Stretching zero-point energy of methyl hypobromite

Consider the 5 bonds of methyl hypobromite (SMILES COBr), leaving out all other motion: 1 is O–Br (1.866 Å, a = 1.73 Å⁻¹); 2 is C–O (1.413 Å, a = 1.97 Å⁻¹); 3 is C–H (1.103 Å, a = 1.93 Å⁻¹); 4 and 5 are C–H (1.105 Å, a = 1.96 Å⁻¹). With Δrᵢ a bond's extension and aᵢ its Morse parameter, let xᵢ = aᵢΔrᵢ ∈ ℝ, pᵢ = −i∂/∂xᵢ and yᵢ = 1 − exp(−xᵢ). Wilson's kinetic matrix and B3LYP/def2-SVP force constants, rounded and without couplings under 0.4%, give symmetric matrices g and f. In cm⁻¹, H = p·gp + y·fy, with

p·gp = 3.79p₁² + 9.54p₂² + 67.5p₃² + 69.7(p₄² + p₅²) − 2.8p₁p₂ − 2.6p₂p₃ − 4.2(p₂p₄ + p₂p₅) − 3.4(p₃p₄ + p₃p₅) − 3.6p₄p₅,
y·fy = 23800y₁² + 34200y₂² + 35500y₃² + 33700(y₄² + y₅²) + 4500y₁y₂ − 970y₁y₃ + 2700y₂y₃ + 3100(y₂y₄ + y₂y₅) + 350(y₃y₄ + y₃y₅) + 540y₄y₅.

Bound its lowest eigenvalue E. All claims are about this model, not about experiment.

Bounds, including any figure marked "at least", are rounded outwards (lower ones down, upper ones up); within lower bounds, ε and d·η/2 are rounded up, and the bonds' energies down. The percentages below come from the printed numbers.

Uncoupled, each bond would be a Morse oscillator with energy √(gᵢᵢfᵢᵢ) − gᵢᵢ/4, in all 299.389 + 568.814 + 1531.108 + 2·1515.184 = 5429.679. Since |2gᵢⱼpᵢpⱼ| ≤ ε(gᵢᵢpᵢ² + gⱼⱼpⱼ²) for ε = |gᵢⱼ|/√(gᵢᵢgⱼⱼ), and likewise for f, paying for the cross terms leaves the shares (0.767, 0.551, 0.898, 0.867, 0.867) of the gᵢᵢ and (0.904, 0.79, 0.932, 0.939, 0.939) of the fᵢᵢ. So E ≥ 249.35 + 375.54 + 1401 + 2·1367.73 = 4761.35, and with one quantum in bond 1 the next level is at least 5255.71.

Completing a square with any vector field F(x) gives p·gp ≥ div F − F·g⁻¹F. Take F = N(y − η) for a matrix N with diagonal d, so that div F = Σdᵢ(1 − yᵢ), and put η = f⁻¹d/2. What remains is a quadratic form, and

E ≥ tr N − d·η/2 whenever f − Nᵀg⁻¹N ⪰ 0.

For N = diag(248.4, 488, 1495.6, 1472, 1472) that matrix has the pivots 6570, 6140, 2030, 1560, 0.154, and E ≥ 5176 − 48.64. The choice N = √(gf) makes the matrix vanish. Its trace is half the sum of the harmonic frequencies 583.0, 1130.4, 3006.4, 3092.1, 3118.5, which before their rounding is at least 5465.150. It has d = (293.89, 561.58, 1547.14, 1531.27, 1531.27) and η = (0.00614, 0.00495, 0.0215, 0.0222, 0.0222), whose unrounded values give d·η/2 ≤ 52.897.

From above, take the product of exp(−bᵢ(1 − mᵢ)xᵢ + bᵢyᵢ), with b = (79.24, 59.87, 22.93, 21.99, 21.99) and means ⟨y⟩ = m = (0.00627, 0.00508, 0.0215, 0.0222, 0.0222). Its energy is 2689.27 (kinetic) + 2689.35 (variances) + 53.05 (m·fm). Ritz's method multiplies it by polynomials in y. Each distance below is to the best opposite bound, 5412.253 or 5412.325, relative to the anharmonic correction 52.897.

method | bound | distance | time
N diagonal | ≥ 5127.36 | 539% | 40 ms
N on bonds that meet (19 entries) | ≥ 5400.8 | 22% | 40 ms
N full (25 entries) | ≥ 5412.253 | 0.14% | 9 ms
degree 0 (1 function) | ≤ 5431.7 | 37% | 40 ms
degree 2 (21 functions) | ≤ 5412.83 | 1.1% | 40 ms
degree 4 (126 functions) | ≤ 5412.337 | 0.16% | 40 ms
degree 6 (462 functions) | ≤ 5412.325 | 0.14% | 60 ms

Temple's inequality cannot start, since 5255.71 is 157 below the trial energy. So 5412.253 ≤ E ≤ 5412.325 for methyl hypobromite, and the uncoupled value is too high by at least 17.

Forcing some entries of N to zero, and maximizing its trace again, shows what the 5 kinds of pair with the largest |NᵢⱼNⱼᵢ| are worth; the loss is the fall in the lower bound. Couplings are relative to the geometric mean of the diagonal, and the correlation of the y's is the Ritz state's.

pairs | bonds | in g | in f | correlation | loss
(1,2) | O–Br, C–O | −0.233 | 0.079 | −0.150 | 64
(2,4) (2,5) | C–O, C–H | −0.081 | 0.046 | −0.057 | 45
(2,3) | C–O, C–H | −0.051 | 0.039 | −0.041 | 7.2
(3,4) (3,5) | C–H, C–H | −0.025 | 0.005 | −0.014 | 43
(4,5) | C–H, C–H | −0.026 | 0.008 | −0.016 | 28

For other masses, recalculate the full N, and the Ritz value at degree 6 with b and m adapted to the new g. A deuteron on bond 3 makes g₃₃ = 36.37 and 5007.263 ≤ E ≤ 5007.337. A deuteron on bond 4 makes g₄₄ = 37.6 and 5011.380 ≤ E ≤ 5011.457. In this model deuterium therefore prefers bond 3 (C–H), by at least 4.0 cm⁻¹.

Gaps and ratios use the printed bounds unless stated. Intermediate decimals and uncertified values are each rounded from full precision. The final lower bound is that of the full N, kept to eight decimals.